The 5fφ level of NeLi¹²⁺ at R = 0.8 bohr

An electron in ℝ³ has H = −½Δ − 10/r_A − 3/r_B in atomic units, with A and B fixed 0.8 apart. In ξ = (r_A+r_B)/0.8 and η = (r_B−r_A)/0.8, 5fφ has axial angular momentum m = 3, one node in ξ and no node in η. We enclose the 5fφ eigenvalue E.

Bounds are rounded outwards (lower ones down, upper ones up). Gaps and percentages come from the printed numbers, unless stated otherwise.

At R = 0 the level is the 5f state of charge 13, at −169/50. At large R, 5fφ becomes A's n = 5 parabolic state with n₁ = 1, n₂ = 0, at −2. The united-atom series −169/50 + (169/525)R² estimates −3.174, without proof.

With E = −(25/8)p², 2r_Ar_B(H−E) splits into
X = −∂(ξ²−1)∂ + 9/(ξ²−1) + p²(ξ²−1) − 10.4ξ on ξ > 1 and Y = −∂(1−η²)∂ + 9/(1−η²) + p²(1−η²) − 5.6η on |η| < 1.
Let α be X's second eigenvalue, and β Y's lowest. Both grow with p, and they cancel at the p of 5fφ. So any p and λ with α ≥ λ ≥ −β prove E ≥ −(25/8)p², and the reverse inequalities prove the reverse.

For a lower bound take p = 1.02 and λ = −12.4, and put ν = 10.4/2p = 260/51 and x = 2.04(ξ−1). Expand in Laguerre functions, f = x^(3/2) e^(−x/2) Σ cₖLₖ⁽³⁾(x), whose squared norms go as the binomials C(k+3,3). X is the diagonal 4.08(k+2) − ν(ν−1) − 10.4, plus D†D with D = x d/dx + x/2 − 209/51, minus 9.18/(x+4.08). D†D is a sum of squares that link neighbouring k. The last term is −9/4 plus more squares, since f²x/(x+4.08) is the minimum of (f−d)² + xd²/4.08 over a second series d with coefficients dₖ. Dropping the squares that reach k ≥ 4 can only lower X + 12.4. It leaves a diagonal tail ≥ 3.33 and this form, exact in the proof and rounded here:
−12.98c₀² − 35.61c₁² − 48.22c₂² − 14.84c₃² + (2.598c₀ + 4c₁)² + 4(1.598c₁ + 5c₂)² + 10(0.5980c₂ + 6c₃)² + 2.25(c₀ − d₀)² + 9(c₁ − d₁)² + 22.5(c₂ − d₂)² + 45(c₃ − d₃)² + 2.206(d₀ − d₁)² + 11.03(d₁ − d₂)² + 33.09(d₂ − d₃)².
Gaussian elimination, here and below on the exact form, gives the pivots 4.46 (d₀), −5.12 (c₀), 21.4 (d₁), 14.8 (c₁), 58.6 (d₂), 7.05 (c₂), 55.0 (d₃), 202 (c₃). Each negative one counts an eigenvalue under λ, and with one negative pivot, α ≥ −12.4.

On series Σ (2l+1)uₗPₗ⁽³⁾(η) of associated Legendre functions, Y − 12.4 has the form Σ C(l+3,6)[(2l+1)(l²+l−18)uₗ² + 5.6(l+4)(uₗ−uₗ₊₁)² + 1.0404(l+4)(l+5)(uₗ−uₗ₊₂)²/(2l+3)]. Dropping the squares that reach l ≥ 7 leaves a tail ≥ 38 and this symmetric 4×4 band matrix:
l | diagonal | to l+1 | to l+2 | pivot
3 | 3.674 | −39.2 | −6.474 | 3.67
4 | 526.5 | −313.6 | −47.67 | 108
5 | 5427 | −1411 | – | 4062
6 | 27667 | – | – | 27031
With no negative pivot, β ≥ 12.4 and E ≥ −(25/8)(1.02)² ≥ −3.252.

For an upper bound keep every square, but set the coefficients with k ≥ 4 or l ≥ 7 to zero, which can only raise α and β. At p = 1.015, λ = −12.5 and ν = 1040/203, X + 12.5 gives
−13.15c₀² − 36.37c₁² − 50.34c₂² − 19.47c₃² + (2.623c₀ + 4c₁)² + 4(1.623c₁ + 5c₂)² + 10(0.6232c₂ + 6c₃)² + 20(−0.3768c₃)² + 2.25(c₀ − d₀)² + 9(c₁ − d₁)² + 22.5(c₂ − d₂)² + 45(c₃ − d₃)² + 2.217(d₀ − d₁)² + 11.08(d₁ − d₂)² + 33.25(d₂ − d₃)² + 77.59d₃²,
with pivots 4.47 (d₀), −5.16 (c₀), 21.4 (d₁), 14.6 (c₁), 58.8 (d₂), 2.28 (c₂), 124 (d₃), −241 (c₃), so α < −12.5. Y − 12.5 gives Σ C(l+3,6)[(2l+1)(l²+l−18.1)uₗ² + 5.6(l+4)(uₗ−uₗ₊₁)² + 1.030225(l+4)(l+5)(uₗ−uₗ₊₂)²/(2l+3)], which is about −2.0 at (u₃, u₄, u₅, u₆) = (12, 1, 0, 0). So β < 12.5 and E < −3.219.

Keeping N Laguerre and L Legendre terms, and tuning p, gives these bounds on E. The spreads are the distances between the two bounds on α, and on β, at the true p.
N | L | α spread | β spread | lower | upper | gap/(−E) | time
0 | 0 | – | – | −5.99 | none | – | 7 ms
3 | 2 | 1 | 1 | −3.46 | −3.21 | 7.7% | 9 ms
4 | 4 | 0.0009 | 0.001 | −3.22811 | −3.22783 | 0.0087% | 10 ms
5 | 6 | 4×10⁻⁵ | 1×10⁻⁷ | −3.2279084 | −3.2279026 | 0.00018% | 10 ms
6 | 6 | 3×10⁻⁶ | 1×10⁻⁷ | −3.22790587 | −3.22790538 | 1.5×10⁻⁵% | 10 ms
8 | 6 | 6×10⁻⁸ | 1×10⁻⁷ | −3.227905642 | −3.227905618 | 7.4×10⁻⁷% | 10 ms
The first row, with no squares, solves 12p + 5.2/p − 27.04/p² = 6.25. With long cuts but one whole group of squares omitted, the bound is −4.29 without D†D (33% too low), −4.12 without 5.6(1−η) (28% too low), −3.41 without the differences of the dₖ (5.6% too low) and −3.37 without p²(1−η²) (4.4% too low). The estimate −3.174 was 1.7% too high.

Uncertified, the eigenfunctions of X and Y for 5fφ have ⟨ξ⟩ = 4.089, ⟨ξ²⟩ = 21.93, ⟨η⟩ = 0.156 and ⟨η²⟩ = 0.130. So ⟨1/r_A⟩ = (5/2)(4.089 + 0.156)/(21.93 − 0.130) = 0.487, ⟨1/r_B⟩ = (5/2)(4.089 − 0.156)/(21.93 − 0.130) = 0.451. Their unrounded values give ⟨−½Δ⟩ = 2.99 and, by the virial theorem, dE/dR = 0.29.

Changing B's charge at R = 0.8, cuts that reach a gap of 0.01% before rounding give:
Z_B | p | N | L | E
0 | 0.80 | 4 | 5 | [−2.0001, −1.9999]
0.75 | 0.85 | 4 | 5 | [−2.2833, −2.2830]
1.5 | 0.91 | 4 | 5 | [−2.5824, −2.5822]
2.25 | 0.96 | 4 | 4 | [−2.8976, −2.8972]
3 | 1.0 | 4 | 4 | [−3.2282, −3.2278]
3.75 | 1.1 | 4 | 4 | [−3.5742, −3.5739]
4.5 | 1.1 | 4 | 4 | [−3.9356, −3.9353]